Choosing moments to bound the energy of a C₁₂H₁₂ dication with one square in the Hubbard model

The neutral parent is C₁₂H₁₂, with the SMILES [CH2]C=CC(C=C[CH2])=CC1=CC=C1. Its 12 carbons, numbered in that order, have one π orbital each, and the 12 bonds are 1–2–…–7, 8–9–10–11–12, 4–8 and 9–12. The Hamiltonian is H = −t Σ hᵢⱼ + U Σ nᵢ↑nᵢ↓, where hᵢⱼ = Σσ (c†ᵢσ cⱼσ + h.c.) hops along a bond. Here t = 1 and U = 6, so energies are in units of t.

E₀ is the lowest energy of this finite lattice model with 10 π electrons. Which of 11 families of constraints raise a lower bound on it most cheaply?

Bounds are rounded outwards (lower ones down, upper ones up). Unless stated otherwise, gaps and percentages come from the printed numbers.

The Hückel levels are ±2.245, ±1.910, ±1.414, ±1.056, ±0.441 and 0 (twice), so 10 free electrons close a shell below a gap of 0.441, at a total of −14.13. With the interaction, the best determinant found, which breaks spin symmetry with |n↑ − n↓| up to 0.94, gives E₀ ≤ −5.5995, and a Lanczos vector of spin 0 over 627,264 determinants gives E₀ ≤ −7.4064. Their difference, 1.8069, serves as the correlation energy.

A ground state makes the matrix ⟨A†B⟩ positive semidefinite for A, B in any list of operators, and has ⟨A†(Σnᵢ − 10)⟩ = 0, so the least ⟨H⟩ under these conditions is a lower bound. The first list has 1, cᵢσ, nᵢ, nᵢ↑nᵢ↓, cᵢ↑cᵢ↓, the spins Sᵢ and their adjoints. Averaging over spin rotations and the four permutations of the atoms that preserve H leaves 257 unknown moments, and the bound is −14.1348, which up to rounding is no better than dropping the interaction. No state has the optimal moments found. They make atom 2 empty, single and double with probabilities p₀ = 0.000, p₁ = 1.000 and p₂ = 0.000, for which Cauchy–Schwarz limits √(⟨h₁₂⟩² + ⟨h₂₃⟩²) to √(8p₁)(√p₀ + √p₂) = 0.00, yet they have √(1.603² + 1.134²) = 1.96.

At atom 4 the equations of motion are
  [c₄↑, H] = −c₃↑ − c₅↑ − c₈↑ + 6n₄↓c₄↑,
  [n₄↓c₄↑, H] = 6n₄↓c₄↑ − (n₄↓c₃↑ − S⁻₄c₃↓ + c†₃↓c₄↑c₄↓) − (n₄↓c₅↑ − S⁻₄c₅↓ + c†₅↓c₄↑c₄↓) − (n₄↓c₈↑ − S⁻₄c₈↓ + c†₈↓c₄↑c₄↓).
They suggest some of these 11 candidates, each taken together with adjoints, spin-rotated images and i ↔ j:
- Hubbard operators: nᵢ↓cᵢ↑ on the 12 atoms
- hops: Σσ c†ᵢσ cⱼσ on the 12 bonds
- singlet pairs: cᵢ↑cⱼ↓ − cᵢ↓cⱼ↑ on the 12 bonds
- spin-dressed electrons: Sᶻᵢcⱼ↑ + S⁻ᵢcⱼ↓ on the 12 bonds
- charge-dressed electrons: nᵢcⱼ↑ on the 12 bonds
- pair-dressed holes: c†ⱼ↓cᵢ↑cᵢ↓ on the 12 bonds
- electron triples: cᵢ↑cᵢ↓cⱼ↑ on the 12 bonds
- assisted hops: Σσ (nᵢ,−σ − ½)c†ᵢσ cⱼσ on the 12 bonds
- distant spin dressings: Sᶻᵢcₖ↑ + S⁻ᵢcₖ↓ on the 12 pairs i, k two bonds apart
- three-site density matrices: ρ ⪰ 0 on the 14 connected triples
- four-site density matrices: ρ ⪰ 0 on the 15 connected sets of four

Each round tries every candidate left. The table gives the share of the remaining gap that it closes, and in brackets the moments that it adds. Of those that close at least 2% and a third of the round's largest share, the best per added moment is kept. A row ends when its family is kept, and too large means over 3500 moments. We stop after six rounds. Figures for sets whose bounds aren't printed use unrounded values.

candidate | round 1 | round 2 | round 3 | round 4 | round 5 | round 6
Hubbard operators | 70% (101)
hops | 25% (180) | 0% (166) | 0.4% (166) | 1% (118) | 0.1% (118) | 0.1% (118)
singlet pairs | 29% (97) | <0.1% (83) | 0% (83) | 1% (59) | 0.2% (59) | 0.5% (59)
spin-dressed electrons | 0% (236) | 56% (321)
charge-dressed electrons | 26% (236) | 28% (321) | 11% (486) | 10% (393) | 12% (557) | 19% (716)
pair-dressed holes | 45% (223) | 6% (315) | 6% (478) | 11% (391) | 14% (540)
electron triples | 0% (153) | 0% (139) | 0.2% (130) | 0.5% (82) | 0.1% (82) | 0.3% (80)
assisted hops | 45% (486) | 23% (457) | 3% (457) | 6% (316) | 5% (316) | 2% (316)
distant spin dressings | 0% (240) | 40% (320) | 33% (498) | 24% (468)
three-site density matrices | 76% (577) | 64% (534) | 45% (447)
four-site density matrices | too large | too large | too large | too large | too large | too large

round | added | moments | largest block | seconds for the kept set | E₀ ≥ | gap/correlation energy
1 | Hubbard operators | 358 | 16 | 0.2 | −9.4504 | 113%
2 | spin-dressed electrons | 679 | 30 | 0.6 | −8.3033 | 50%
3 | three-site density matrices | 1126 | 30 | 2.4 | −7.8980 | 27%
4 | distant spin dressings | 1594 | 44 | 4.1 | −7.7810 | 21%
5 | pair-dressed holes | 2134 | 58 | 9.1 | −7.7301 | 18%
6 | charge-dressed electrons | 2850 | 72 | 18 | −7.6701 | 15%

The spin-dressed electrons work together with the Hubbard operators: they raise the bound by under 0.001 in round 1, but by 1.1471 in round 2. Once the Hubbard operators are in, the gain from assisted hops falls from 3.031 to 0.478. Leaving one family out of the final set multiplies its gap by 2.2 (Hubbard operators), 1.67 (spin-dressed electrons), 1.41 (three-site density matrices), 1.39 (distant spin dressings), 1.25 (pair-dressed holes) and 1.23 (charge-dressed electrons).

Here are some uncertified moments of the optima found, beside the symmetry-averaged trial state's. Spin correlations are left out where the energy needn't fix them yet.

moment | round 1 | round 2 | round 6 | trial state
⟨n₁⟩ | 0.884 | 0.898 | 0.882 | 0.865
⟨n₂⟩ | 0.769 | 0.851 | 0.854 | 0.839
⟨n₃⟩ | 0.835 | 0.808 | 0.775 | 0.736
⟨n₄⟩ | 0.787 | 0.791 | 0.792 | 0.793
⟨n₈⟩ | 0.864 | 0.822 | 0.821 | 0.740
⟨n₁↑n₁↓⟩ | 0.016 | 0.025 | 0.025 | 0.025
⟨n₂↑n₂↓⟩ | 0.026 | 0.044 | 0.048 | 0.048
⟨n₃↑n₃↓⟩ | 0.021 | 0.031 | 0.032 | 0.030
⟨n₄↑n₄↓⟩ | 0.032 | 0.045 | 0.053 | 0.058
⟨n₈↑n₈↓⟩ | 0.026 | 0.030 | 0.032 | 0.028
⟨h₁₂⟩ | 1.123 | 1.023 | 1.008 | 1.060
⟨h₂₃⟩ | 0.974 | 0.972 | 0.883 | 0.874
⟨h₃₄⟩ | 0.859 | 0.851 | 0.898 | 0.878
⟨h₄₈⟩ | 0.885 | 0.860 | 0.808 | 0.848
⟨h₈₉⟩ | 0.913 | 0.882 | 0.912 | 0.838
⟨S₁·S₂⟩ | – | −0.417 | −0.413 | −0.433
⟨S₂·S₃⟩ | – | −0.280 | −0.222 | −0.183
⟨S₃·S₄⟩ | – | −0.194 | −0.188 | −0.180
⟨S₄·S₈⟩ | – | −0.222 | −0.170 | −0.170

The mean occupations per one-electron orbital, each rounded on its own, are:

level | round 1 | round 2 | round 6 | trial state
−2.245 | 1.802 | 1.768 | 1.735 | 1.741
−1.910 | 1.732 | 1.740 | 1.710 | 1.725
−1.414 | 1.586 | 1.665 | 1.643 | 1.660
−1.056 | 1.446 | 1.561 | 1.561 | 1.565
−0.441 | 1.073 | 0.995 | 1.170 | 0.956
0.000 | 0.820 | 0.662 | 0.547 | 0.631
0.441 | 0.498 | 0.332 | 0.292 | 0.231
1.056 | 0.221 | 0.224 | 0.238 | 0.246
1.414 | 0.001 | 0.188 | 0.235 | 0.230
1.910 | 0.002 | 0.114 | 0.171 | 0.197
2.245 | 0.0004 | 0.089 | 0.153 | 0.186

With the multipliers checked in interval arithmetic, the families kept give −7.6701 ≤ E₀ ≤ −7.4064. For other values of U, here is the bracket with the first list and Hubbard operators, and the share of it that one more family closes. Families that would need 1800 moments or more in the original model are left out.

U | 1 | 2 | 4 | 8 | 16
E₀ ≤ | −12.169 | −10.621 | −8.574 | −6.665 | −5.358
E₀ ≥ | −12.439 | −11.413 | −10.169 | −8.990 | −8.132
hops | 0% | 0% | 0% | 0% | 0%
singlet pairs | 0% | 0% | <0.1% | 0% | 0%
spin-dressed electrons | 58% | 56% | 54% | 57% | 59%
charge-dressed electrons | 23% | 20% | 24% | 32% | 42%
pair-dressed holes | 12% | 9% | 7% | 5% | 3%
electron triples | 0% | 0% | 0% | 0% | 0%
assisted hops | 0% | 2% | 12% | 33% | 55%
distant spin dressings | 61% | 53% | 44% | 37% | 31%
three-site density matrices | 49% | 55% | 60% | 68% | 74%